Adsorbed layer on the stuffed honeycomb lattice, with V₁, V₁′, V₂′, V₃, ε_A and ε_B

The infinite stuffed honeycomb lattice consists of the integer points (x, y), of type A where x − y is divisible by 3 and B elsewhere, with metric R² = x² + xy + y². Each site has an occupation n = 0 or 1, and H = Σ V nᵢnⱼ, counting each pair once, with couplings labelled by symmetry class. A particle also costs ε_A on type A and ε_B on type B. The particles model adatoms on the top (A) and hollow (B) sites of a close-packed layer, ignoring any lower symmetry of the substrate.

class | R² | example | pairs per site
1 | 1 | (0,0) to (1,0), A–B | 2
1′ | 1 | (1,0) to (0,1), B–B | 1
2′ | 3 | (0,0) to (1,1), A–A | 1
3 | 4 | (0,0) to (2,0), A–B | 2

Bound the least energy per site E₀ at each coverage θ from 0 to 1, for (V₁, V₁′, V₂′, V₃, ε_A, ε_B) = (3, 1, 2, 1, 3, 0), (4, 3, 1, 1, 0, 3), (4, 2, 4, −1, 1, 0), (4, 2, 1, −4, 0, 0), (6, 4, 2, 2, 0, 1) and (−5, 4, 1, 1, 0, 1).

With spatial averages θ = ⟨n⟩ and P = ⟨nᵢnⱼ⟩, the energy per site is E = 2V₁P₁ + V₁′P₁′ + V₂′P₂′ + 2V₃P₃ + (1/3)ε_A θ_A + (2/3)ε_B θ_B. An inequality that holds in every state of a small cluster can be averaged over all the cluster's symmetry images. That makes it a linear constraint on these moments in any configuration, periodic or not. Below, a, b, c, … are the values on a cluster's sites, in order, and brackets give the classes of their pairs. Coexisting domains of two structures attain the chord between their points (θ, E). Kanamori's method proves a chord to be E₀ by writing E minus the chord as a sum of nonnegative terms. Overall θ = (θ_A + 2θ_B)/3.

For (3, 1, 2, 1, 3, 0), E = θ_A + 6P₁ + P₁′ + 2P₂′ + 2P₃. A search of periodic cells suggests these structures, with moments (θ_A, θ_B, P₁, P₁′, P₂′, P₃):
I: the empty lattice; (0, 0, 0, 0, 0, 0); θ = 0, E = 0
II: particles only where x − y ≡ 1 mod 3 (3-site cell); (0, 1/2, 0, 0, 0, 0); θ = 1/3, E = 0
III: vacancies on type A and particles on type B; (0, 1, 0, 1, 0, 0); θ = 2/3, E = 1
IV: vacancies only at (0,0), (2,2), with periods (3,0), (0,3) (9-site √3×√3 cell); (1/3, 1, 1/3, 1, 0, 1/3); θ = 7/9, E = 4
V: vacancies only at (0,0), with periods (3,0), (0,3) (9-site √3×√3 cell); (2/3, 1, 2/3, 1, 1/3, 2/3); θ = 8/9, E = 23/3
VI: the full lattice; (1, 1, 1, 1, 1, 1); θ = 1, E = 12

Chord I–II is exact, as E = θ_A + 6P₁ + P₁′ + 2P₂′ + 2P₃ ≥ 0.
On the pair a (1,0), b (0,1) [types BB; in class 1′], L₁ = ⟨(1−a)(1−b)⟩ = 1 − 2θ_B + P₁′ ≥ 0.
Chord II–III is exact, as E − (3θ − 1) = L₁ + 6P₁ + 2P₂′ + 2P₃ ≥ 0.
On (0,0), (2,0) [types AB; in class 3], L₂ = ⟨(1−a)(1−b)⟩ = 1 − θ_A − θ_B + P₃ ≥ 0.
On (0,0), (1,0) [types AB; in class 1], L₃ = ⟨(1−a)(1−b)⟩ = 1 − θ_A − θ_B + P₁ ≥ 0.
Chord III–IV is exact, as E − (27θ − 17) = L₁ + 2L₂ + 6L₃ + 8(1 − θ_B) + 2P₂′ ≥ 0.
On the equilateral triangle a (2,−1), b (0,0), c (1,1) [types AAA; all pairs in class 2′], the integer N = a+b+c has ⟨N⟩ = 3θ_A and ⟨N²⟩ = 3θ_A + 6P₂′, so (N−1)(N−2) ≥ 0 gives L₄ = 1 − 3θ_A + 3P₂′ ≥ 0.
Chord IV–V is exact, as E − (33θ − 65/3) = L₁ + 2L₂ + 6L₃ + (2/3)L₄ + 12(1 − θ_B) ≥ 0.
On (0,0), (1,1) [types AA; in class 2′], L₅ = ⟨(1−a)(1−b)⟩ = 1 − 2θ_A + P₂′ ≥ 0.
Chord V–VI is exact, as E − (39θ − 27) = L₁ + 2L₂ + 6L₃ + 2L₅ + 16(1 − θ_B) ≥ 0.

So at chemical potential μ the ground state has θ = 1/3 for 0 < μ < 3, θ = 2/3 for 3 < μ < 27, θ = 7/9 for 27 < μ < 33 and θ = 8/9 for 33 < μ < 39. A linear program at fixed θ also bounds E₀, starting from the range that the one-site moments leave each term alone (Fréchet's inequalities). At the θ of II, III, IV and V these already give E₀ ≥ 0, 1, 4 and 23/3, which they attain. The L add nothing there.

For (4, 3, 1, 1, 0, 3), E = 2θ_B + 8P₁ + 3P₁′ + P₂′ + 2P₃. The candidates are:
I: θ = 0, E = 0
VII: particles only at (0,0), with periods (3,0), (0,3) (9-site √3×√3 cell); (1/3, 0, 0, 0, 0, 0); θ = 1/9, E = 0
VIII: particles only at (0,0), (2,2), with periods (3,0), (0,3) (9-site √3×√3 cell); (2/3, 0, 0, 0, 1/3, 0); θ = 2/9, E = 1/3
II: θ = 1/3, E = 1
III: θ = 2/3, E = 5
IV: θ = 7/9, E = 25/3
V: θ = 8/9, E = 12
VI: θ = 1, E = 16

Chord I–VII is exact, as E = 2θ_B + 8P₁ + 3P₁′ + P₂′ + 2P₃ ≥ 0.
Chord VII–VIII is exact, as E − (3θ − 1/3) = (1/3)L₄ + 8P₁ + 3P₁′ + 2P₃ ≥ 0.
On the rhombus a (0,0), b (1,0), c (0,1), d (1,1) [types ABBA; ab, ac, bd, cd in class 1; bc in 1′; ad in 2′], N = a+b+c+d has ⟨N⟩ = 2θ_A + 2θ_B and ⟨N²⟩ = 2θ_A + 2θ_B + 8P₁ + 2P₁′ + 2P₂′, so (N−1)(N−2) ≥ 0 gives L₆ = 1 − 2θ_A − 2θ_B + 4P₁ + P₁′ + P₂′ ≥ 0.
Chord VIII–II is exact, as E − (6θ − 1) = L₆ + 4P₁ + 2P₁′ + 2P₃ ≥ 0.
On (0,0), (1,0), (2,0) [types ABB; ab in 1; bc in 1′; ac in 3], (a+b+c−1)(a+b+c−2) ≥ 0 gives L₇ = 1 − θ_A − 2θ_B + P₁ + P₁′ + P₃ ≥ 0.
Chord II–III is exact, as E − (12θ − 3) = L₆ + 2L₇ + 2P₁ ≥ 0.
Chord III–IV is exact, as E − (30θ − 15) = 3L₁ + 2L₂ + 8L₃ + 2(1 − θ_B) + P₂′ ≥ 0.
Chord IV–V is exact, as E − (33θ − 52/3) = 3L₁ + 2L₂ + 8L₃ + (1/3)L₄ + 4(1 − θ_B) ≥ 0.
Chord V–VI is exact, as E − (36θ − 20) = 3L₁ + 2L₂ + 8L₃ + L₅ + 6(1 − θ_B) ≥ 0.
So θ = 1/9 for 0 < μ < 3, θ = 2/9 for 3 < μ < 6, θ = 1/3 for 6 < μ < 12, θ = 2/3 for 12 < μ < 30, θ = 7/9 for 30 < μ < 33 and θ = 8/9 for 33 < μ < 36.

For (4, 2, 4, −1, 1, 0), E = (1/3)θ_A + 8P₁ + 2P₁′ + 4P₂′ − 2P₃. The candidates are:
I: θ = 0, E = 0
IX: particles only at (0,0), (2,0), (0,2), with periods (2,2), (−2,4) (12-site 2×2 cell); (1/4, 1/4, 0, 0, 0, 1/4); θ = 1/4, E = −5/12
II: θ = 1/3, E = 0
III: θ = 2/3, E = 2
IV: θ = 7/9, E = 37/9
V: θ = 8/9, E = 68/9
VI: θ = 1, E = 37/3

On the sites of L₂, L₈ = ⟨b(1−a)⟩ = θ_B − P₃ ≥ 0.
On the sites of L₂, L₉ = ⟨a(1−b)⟩ = θ_A − P₃ ≥ 0.
Chord I–IX is exact, as E + (5/3)θ = (10/9)L₈ + (8/9)L₉ + 8P₁ + 2P₁′ + 4P₂′ ≥ 0.
Chord IX–II is exact, as E − (5θ − 5/3) = (5/3)L₆ + 2L₉ + (4/3)P₁ + (1/3)P₁′ + (7/3)P₂′ ≥ 0.
Chord II–III is exact, as E − (6θ − 2) = (1/6)L₁ + (11/6)L₆ + 2L₉ + (2/3)P₁ + (13/6)P₂′ ≥ 0.
Chord III–IV is exact, as E − (19θ − 32/3) = 2L₁ + 8L₃ + 2L₉ + (2/3)(1 − θ_B) + 4P₂′ ≥ 0.
Chord IV–V is exact, as E − (31θ − 20) = 2L₁ + 8L₃ + (4/3)L₄ + 2L₉ + (26/3)(1 − θ_B) ≥ 0.
Chord V–VI is exact, as E − (43θ − 92/3) = 2L₁ + 8L₃ + 4L₅ + 2L₉ + (50/3)(1 − θ_B) ≥ 0.
So θ = 1/4 for −5/3 < μ < 5, θ = 1/3 for 5 < μ < 6, θ = 2/3 for 6 < μ < 19, θ = 7/9 for 19 < μ < 31 and θ = 8/9 for 31 < μ < 43.

For (4, 2, 1, −4, 0, 0), E = 8P₁ + 2P₁′ + P₂′ − 8P₃. The candidates are:
I: θ = 0, E = 0
IX: θ = 1/4, E = −2
X: particles only where x + y ≡ 0 mod 2 (6-site cell); (1/2, 1/2, 1/6, 1/6, 1/6, 1/2); θ = 1/2, E = −13/6
XI: vacancies only at (0,0), (2,0), (0,2), with periods (2,2), (−2,4) (12-site 2×2 cell); (3/4, 3/4, 1/2, 1/2, 1/2, 3/4); θ = 3/4, E = −1/2
VI: θ = 1, E = 3

Chord I–IX is exact, as E + 8θ = (16/3)L₈ + (8/3)L₉ + 8P₁ + 2P₁′ + P₂′ ≥ 0.
On the sites of L₇, (b+c−a)(b+c−a−1) ≥ 0 gives L₁₀ = θ_A − P₁ + P₁′ − P₃ ≥ 0.
On (0,0), (2,0), (1,1) [types ABA; bc in 1; ac in 2′; ab in 3], (b+c−a)(b+c−a−1) ≥ 0 gives L₁₁ = θ_A + P₁ − P₂′ − P₃ ≥ 0.
Chord IX–X is exact, as E − (−(2/3)θ − 11/6) = (11/6)L₆ + (37/9)L₈ + (26/9)L₉ + (1/6)L₁₀ + (5/6)L₁₁ ≥ 0.
On the sites of L₆, N = a+b+c+d has ⟨N⟩ = 2θ_A + 2θ_B and ⟨N²⟩ = 2θ_A + 2θ_B + 8P₁ + 2P₁′ + 2P₂′, so (N−2)(N−3) ≥ 0 gives L₁₂ = 3 − 4θ_A − 4θ_B + 4P₁ + P₁′ + P₂′ ≥ 0.
Chord X–XI is exact, as E − ((20/3)θ − 11/2) = (26/9)L₈ + (37/9)L₉ + (1/6)L₁₀ + (5/6)L₁₁ + (11/6)L₁₂ ≥ 0.
Chord XI–VI is exact, as E − (14θ − 11) = 2L₁ + 8L₃ + L₅ + (8/3)L₈ + (16/3)L₉ ≥ 0.
So θ = 1/4 for −8 < μ < −2/3, θ = 1/2 for −2/3 < μ < 20/3 and θ = 3/4 for 20/3 < μ < 14. At θ = 1/2 the linear program's bound, with Fréchet's inequalities always kept, drops from −13/6 to −11/5 without L₁₀ and −5/2 without L₁₁. No other single L matters there.

For (6, 4, 2, 2, 0, 1), E = (2/3)θ_B + 12P₁ + 4P₁′ + 2P₂′ + 4P₃. The candidates are:
I: θ = 0, E = 0
VII: θ = 1/9, E = 0
II: θ = 1/3, E = 1/3
III: θ = 2/3, E = 14/3
IV: θ = 7/9, E = 10
V: θ = 8/9, E = 16
VI: θ = 1, E = 68/3

Chord I–VII is exact, as E = (2/3)θ_B + 12P₁ + 4P₁′ + 2P₂′ + 4P₃ ≥ 0.
On a (2,−1), b (0,0), c (1,0), d (0,1), e (1,1) [types AABBA; ac, bc, bd, ce, de in 1; cd in 1′; ab, ae, be in 2′; ad in 3], N = a+b+c+d+e has ⟨N⟩ = 3θ_A + 2θ_B and ⟨N²⟩ = 3θ_A + 2θ_B + 10P₁ + 2P₁′ + 6P₂′ + 2P₃, so (N−1)(N−2) ≥ 0 gives L₁₃ = 1 − 3θ_A − 2θ_B + 5P₁ + P₁′ + 3P₂′ + P₃ ≥ 0.
Chord VII–II is exact, as E − ((3/2)θ − 1/6) = (1/6)L₁₃ + (67/6)P₁ + (23/6)P₁′ + (3/2)P₂′ + (23/6)P₃ ≥ 0.
Chord II–III is exact, as E − (13θ − 4) = (5/3)L₁ + (7/3)L₆ + (1/3)L₁₁ + (7/3)P₁ + (13/3)P₃ ≥ 0.
Chord III–IV is exact, as E − (48θ − 82/3) = 2L₁ + 4L₂ + 4L₃ + 2L₁₂ + (34/3)(1 − θ_B) ≥ 0.
Chord IV–V is exact, as E − (54θ − 32) = 4L₁ + 4L₂ + 12L₃ + (2/3)L₄ + (34/3)(1 − θ_B) ≥ 0.
Chord V–VI is exact, as E − (60θ − 112/3) = 4L₁ + 4L₂ + 12L₃ + 2L₅ + (46/3)(1 − θ_B) ≥ 0.
So θ = 1/9 for 0 < μ < 3/2, θ = 1/3 for 3/2 < μ < 13, θ = 2/3 for 13 < μ < 48, θ = 7/9 for 48 < μ < 54 and θ = 8/9 for 54 < μ < 60.

For (−5, 4, 1, 1, 0, 1), E = (2/3)θ_B − 10P₁ + 4P₁′ + P₂′ + 2P₃. The candidates are:
I: θ = 0, E = 0
XII: particles only at (0,0), (3,0), (0,1), (1,1), (2,1), with periods (2,2), (−2,4) (12-site 2×2 cell); (3/4, 1/4, 1/4, 0, 1/2, 0); θ = 5/12, E = −11/6
XIII: particles only where x − y ≡ 0, 1, 5 mod 6 (6-site cell); (1/2, 1/2, 1/3, 1/6, 1/6, 0); θ = 1/2, E = −13/6
XIV: vacancies only where x − y ≡ 1 mod 3 (3-site cell); (1, 1/2, 1/2, 0, 1, 1/2); θ = 2/3, E = −8/3
VI: θ = 1, E = −7/3

On the sites of L₃, L₁₄ = ⟨b(1−a)⟩ = θ_B − P₁ ≥ 0.
On the sites of L₆, N = a−b−c+d has ⟨N⟩ = 2θ_A − 2θ_B and ⟨N²⟩ = 2θ_A + 2θ_B − 8P₁ + 2P₁′ + 2P₂′, so N(N−1) ≥ 0 gives L₁₅ = 2θ_B − 4P₁ + P₁′ + P₂′ ≥ 0.
On a (0,0), b (1,0), c (2,0), d (0,1), e (1,1) [types ABBBA], add these lines, whose means follow the arrows:
  e → θ_A
  d → θ_B
  −(ad + be + ce + de) → −4P₁
  bc + bd → 2P₁′
  ac → P₃
Over 2⁵ states the least sum is 0, so L₁₆ = θ_A + θ_B − 4P₁ + 2P₁′ + P₃ ≥ 0.
Chord I–XII is exact, as E + (22/5)θ = (2/15)L₁₄ + L₁₅ + (22/15)L₁₆ + (1/15)P₁′ + (8/15)P₃ ≥ 0.
Chord XII–XIII is exact, as E − (−4θ − 1/6) = (1/6)L₂ + L₁₅ + (3/2)L₁₆ + (1/3)P₃ ≥ 0.
On (0,0), (1,0), (0,1) [types ABB; ab, ac in 1; bc in 1′], (b+c−a)(b+c−a−1) ≥ 0 gives L₁₇ = θ_A − 2P₁ + P₁′ ≥ 0.
Chord XIII–XIV is exact, as E − (−3θ − 2/3) = (2/3)L₂ + L₁₅ + (4/3)L₁₆ + (1/3)L₁₇ ≥ 0.
Chord XIV–VI is exact, as E − (θ − 10/3) = (1/3)L₁ + 2L₂ + L₅ + (8/3)L₁₄ + (11/3)L₁₇ ≥ 0.
So θ = 5/12 for −22/5 < μ < −4, θ = 1/2 for −4 < μ < −3 and θ = 2/3 for −3 < μ < 1. At θ = 2/3 the linear program's bound drops from −8/3 to −41/15 without L₁₇. No other single L matters there.

The searches whose results were kept took 0.7 s.